Exact dimer ground states of a spin-½ chain with two dimers per cell

Each cell n ∈ ℤ has spins aₙ, bₙ, cₙ and dₙ of length ½ (ħ = 1), in that order. With Tₙ = aₙ + bₙ and Uₙ = cₙ + dₙ,

H = D + λV, D = Σₙ [0.5 Tₙ² + Uₙ²], V = Σₙ [bₙ·Tₙ₊₁ + dₙ·Tₙ₊₁ + cₙ·Tₙ + bₙ₊₁·Uₙ].

Singlets on these dimers have energy 0. Bracket the range −λ₋ ≤ λ ≤ λ₊ in which no state is lower.

Bounds are rounded outwards (lower ones down, upper ones up). Percentages come from the printed bounds.

If C is a spin, or a sum of spins, outside a dimer of total spin T, and has length at most ℓ, then −r T²/2 ≤ C·T ≤ ℓ T²/2, with r = 1 for ℓ = ½ and ℓ + 1 otherwise, the triplet being the worst case. H ≥ 0 as long as each dimer's term in D pays for its terms in λV.

For λ > 0, the terms of V, grouped by dimer, obey (bₙ₋₁ + dₙ₋₁ + cₙ)·Tₙ ≥ −(5/2) Tₙ²/2 and bₙ₊₁·Uₙ ≥ −Uₙ²/2, so λ₊ ≥ 2/5. H is also the sum of the translates of

0.25 T₂² + 0.25 T₃² + 0.25 U₁² + 0.75 U₂² + λ[0.25 b₁·T₂ + 0.75 b₂·T₃ + 0.5 d₁·T₂ + 0.5 d₂·T₃ + c₂·T₂ + 0.5 b₂·U₁ + 0.5 b₃·U₂],

which on b₁…b₃ first turns negative at |λ| = 0.6384 for total spin ½, 0.7016 for 3/2, 1.0018 for 5/2 and 4.2404 for 7/2 (and no sooner for any other), so λ₊ ≥ 0.638.

Any state with ⟨λV⟩ < 0 wins once |λ| > ⟨D⟩/|⟨V⟩|. Trial states that gained little or nothing are left out. As a product state that repeats every cell, couple a₁ with c₁ to a singlet, so that ⟨a₁·c₁⟩ = −3/4; likewise d₁ with b₂. Per cell this has ⟨D⟩ = 9/4 and ⟨V⟩ = −9/4, so λ₊ ≤ 1. The best state of a finite run, with singlets elsewhere, gives λ₊ ≤ 0.9228 on a₁…b₂ (total spin 0), 0.8680 on c₁…b₃ (0), 0.7955 on a₁…b₃ (0) and 0.7627 on a₁…d₃ (0). Matrix-product states of bond dimension χ give λ₊ ≤ 1.4536/2.0227 ≤ 0.7187 (χ = 4), 1.1954/1.7636 ≤ 0.6779 (χ = 8) and 1.1264/1.6718 ≤ 0.6738 (χ = 16). The shares printed above for b₁…b₃ are rounded, so its optimized bound below is higher. Sharing each term among its copies in a cluster, equally or optimally, gives these lower bounds on λ₊:

best cluster tried of each length | equal shares | optimized | short of 0.6738 by | time
a₁…b₂ | 0.582 | 0.582 | 14% | 0.03 s
b₁…d₂ | 0.583 | 0.597 | 11% | 0.03 s
c₁…b₃ | 0.566 | 0.621 | 7.8% | 0.05 s
b₁…b₃ | 0.564 | 0.639 | 5.2% | 0.09 s
a₁…b₃ | 0.592 | 0.647 | 4.0% | 0.2 s
d₁…b₄ | 0.588 | 0.647 | 4.0% | 0.6 s
c₁…b₄ | 0.601 | 0.652 | 3.2% | 4 s

So 0.652 ≤ λ₊ ≤ 0.6738. The lower bound comes from the row c₁…b₄, and the upper from the state with χ = 16, by separate certificates that are not printed.

For λ < 0, the terms of −V, grouped by dimer, obey −(bₙ₋₁ + dₙ₋₁ + cₙ)·Tₙ ≥ −(3/2) Tₙ²/2 and −bₙ₊₁·Uₙ ≥ −(1/2) Uₙ²/2, so λ₋ ≥ 2/3. H is also the sum of the translates of

0.125 T₁² + 0.375 T₂² + U₁² + λ[b₁·T₂ + d₁·T₂ + c₁·T₁ + b₂·U₁],

which on a₁…b₂ first turns negative at |λ| = 7.9269 for total spin 0, 1.0837 for 1, 1.2403 for 2 and 1.5000 for 3, so λ₋ ≥ 1.083.

As a product state that repeats every cell, point a₁, b₁, c₁, d₁ up. Per cell this has ⟨D⟩ = 3 and ⟨V⟩ = 2, so λ₋ ≤ 3/2. Finite runs give λ₋ ≤ 1.3288 on a₁…d₂ (total spin 1), 1.2948 on c₁…d₃ (1) and 1.2262 on a₁…d₃ (1). Matrix-product states give λ₋ ≤ 0.81402/0.69141 ≤ 1.1774 (χ = 8), 0.70433/0.60354 ≤ 1.167 (χ = 16) and 0.68593/0.58871 ≤ 1.1652 (χ = 32). The shares printed above for a₁…b₂ are rounded, so its optimized bound below is higher. Clusters give these lower bounds on λ₋:

best cluster tried of each length | equal shares | optimized | short of 1.1652 by | time
a₁…b₂ | 0.917 | 1.087 | 6.7% | 0.03 s
d₁…b₃ | 0.978 | 1.087 | 6.7% | 0.03 s
c₁…b₃ | 0.996 | 1.092 | 6.3% | 0.04 s
b₁…b₃ | 0.862 | 1.095 | 6.0% | 0.05 s
a₁…b₃ | 0.955 | 1.123 | 3.6% | 0.1 s
d₁…b₄ | 0.966 | 1.123 | 3.6% | 0.6 s
c₁…b₄ | 0.947 | 1.125 | 3.5% | 4 s

So 1.125 ≤ λ₋ ≤ 1.1652. The lower bound comes from the row c₁…b₄, and the upper from the state with χ = 32, by separate certificates that are not printed.